A quadrilateral in the magnetic field B = 1

The vertices are (0, 0), (8, 2), (8, 3) and (1, 5). Bound the lowest eigenvalue λ₁ of the continuum (−i∇ − A)², with curl A = B and hard walls.

Bounds, including that on |A|, are rounded outwards (lower ones down, upper ones up). Percentages come from the printed bounds.

The flux is 1×22.5/2π = 3.58 quanta. Take A = B(−0.7y + 1.7, 0.3x − 0.7).

corner | A/B | squared
(0, 0) | (1.7, −0.7) | 3.38
(8, 2) | (0.3, 1.7) | 2.98
(8, 3) | (−0.4, 1.7) | 3.05
(1, 5) | (−1.8, −0.4) | 3.4

So |A| ≤ 1.85B, and by the triangle inequality no √λₙ moves faster than 1.85 per unit of B. If the bound so carried for level n exceeds Ritz value n − 1, Lehmann–Goerisch restores tight lower bounds below n. Each step thus spends at least one level. At B = 0, where Lehmann–Goerisch starts the chain from Liu's bound on a higher level, 1.1269 ≤ λ₁ ≤ 1.1270. Each row carries one bound to the next field, checks it against the Ritz value below it, and encloses λ₁ there.

at the old B | new B | carried bound | Ritz | λ₁
λ₃₃ ≥ 22.31 | 0.01 | (√22.31 − 0.0185)² ≥ 22.13 | λ₃₂ ≤ 21.57 | 1.127 to 1.128
λ₂₉ ≥ 20.25 | 0.02 | (√20.25 − 0.0185)² ≥ 20.08 | λ₂₈ ≤ 19.85 | 1.127 to 1.128
λ₂₈ ≥ 19.49 | 0.04 | (√19.49 − 0.037)² ≥ 19.16 | λ₂₇ ≤ 18.76 | 1.127 to 1.128
λ₂₆ ≥ 18.12 | 0.05 | (√18.12 − 0.0185)² ≥ 17.96 | λ₂₅ ≤ 17.63 | 1.127 to 1.128
λ₂₅ ≥ 17.50 | 0.07 | (√17.50 − 0.037)² ≥ 17.19 | λ₂₄ ≤ 16.97 | 1.128 to 1.129
λ₂₄ ≥ 16.86 | 0.09 | (√16.86 − 0.037)² ≥ 16.55 | λ₂₃ ≤ 16.33 | 1.129 to 1.130
λ₂₃ ≥ 16.17 | 0.12 | (√16.17 − 0.0555)² ≥ 15.72 | λ₂₂ ≤ 15.49 | 1.131 to 1.132
λ₂₂ ≥ 15.37 | 0.14 | (√15.37 − 0.037)² ≥ 15.08 | λ₂₁ ≤ 14.83 | 1.132 to 1.133
λ₂₀ ≥ 14.47 | 0.18 | (√14.47 − 0.074)² ≥ 13.91 | λ₁₉ ≤ 13.82 | 1.136 to 1.137
λ₁₉ ≥ 13.69 | 0.21 | (√13.69 − 0.0555)² ≥ 13.28 | λ₁₈ ≤ 13.12 | 1.139 to 1.140
λ₁₈ ≥ 13.06 | 0.23 | (√13.06 − 0.037)² ≥ 12.79 | λ₁₇ ≤ 12.69 | 1.141 to 1.142
λ₁₇ ≥ 12.59 | 0.28 | (√12.59 − 0.0925)² ≥ 11.94 | λ₁₆ ≤ 11.78 | 1.148 to 1.149
λ₁₆ ≥ 11.74 | 0.34 | (√11.74 − 0.111)² ≥ 10.99 | λ₁₅ ≤ 10.92 | 1.159 to 1.160
λ₁₅ ≥ 10.85 | 0.38 | (√10.85 − 0.074)² ≥ 10.36 | λ₁₄ ≤ 10.33 | 1.167 to 1.168
λ₁₃ ≥ 10.12 | 0.45 | (√10.12 − 0.1295)² ≥ 9.312 | λ₁₂ ≤ 9.200 | 1.183 to 1.184
λ₁₂ ≥ 9.188 | 0.52 | (√9.188 − 0.1295)² ≥ 8.419 | λ₁₁ ≤ 8.308 | 1.201 to 1.202
λ₁₀ ≥ 8.056 | 0.6 | (√8.056 − 0.148)² ≥ 7.237 | λ₉ ≤ 7.124 | 1.226 to 1.227
λ₉ ≥ 7.120 | 0.68 | (√7.120 − 0.148)² ≥ 6.352 | λ₈ ≤ 6.317 | 1.254 to 1.255
λ₈ ≥ 6.308 | 0.7 | (√6.308 − 0.037)² ≥ 6.123 | λ₇ ≤ 6.016 | 1.261 to 1.262
λ₇ ≥ 6.013 | 0.81 | (√6.013 − 0.2035)² ≥ 5.056 | λ₆ ≤ 4.983 | 1.306 to 1.307
λ₆ ≥ 4.981 | 0.87 | (√4.981 − 0.111)² ≥ 4.497 | λ₅ ≤ 4.420 | 1.332 to 1.333
λ₅ ≥ 4.419 | 0.96 | (√4.419 − 0.1665)² ≥ 3.746 | λ₄ ≤ 3.724 | 1.376 to 1.377
λ₄ ≥ 3.720 | 1 | (√3.720 − 0.074)² ≥ 3.440 | λ₃ ≤ 2.849 | 1.39642 to 1.39643

After 23 steps with 811 quintic functions (5.9 s), 1.39642 ≤ λ₁ ≤ 1.39643, a width of 0.0037% of the magnetic shift, which is about 1.39643 − 1.1269 = 0.26953. Also 2.057 ≤ λ₂ ≤ 2.058 and 2.848 ≤ λ₃ ≤ 2.849. The Landau bound λ₁ ≥ B reaches 72% of λ₁, and the diamagnetic bound, which is the field-free 1.1269, reaches 81%. Uncertified, the field-free state has the position covariance C ≈ [0.954, 0.029; 0.029, 0.447], so its shift B² det C/tr C ≈ 0.304 in the best linear gauge is 1.13 times the true one.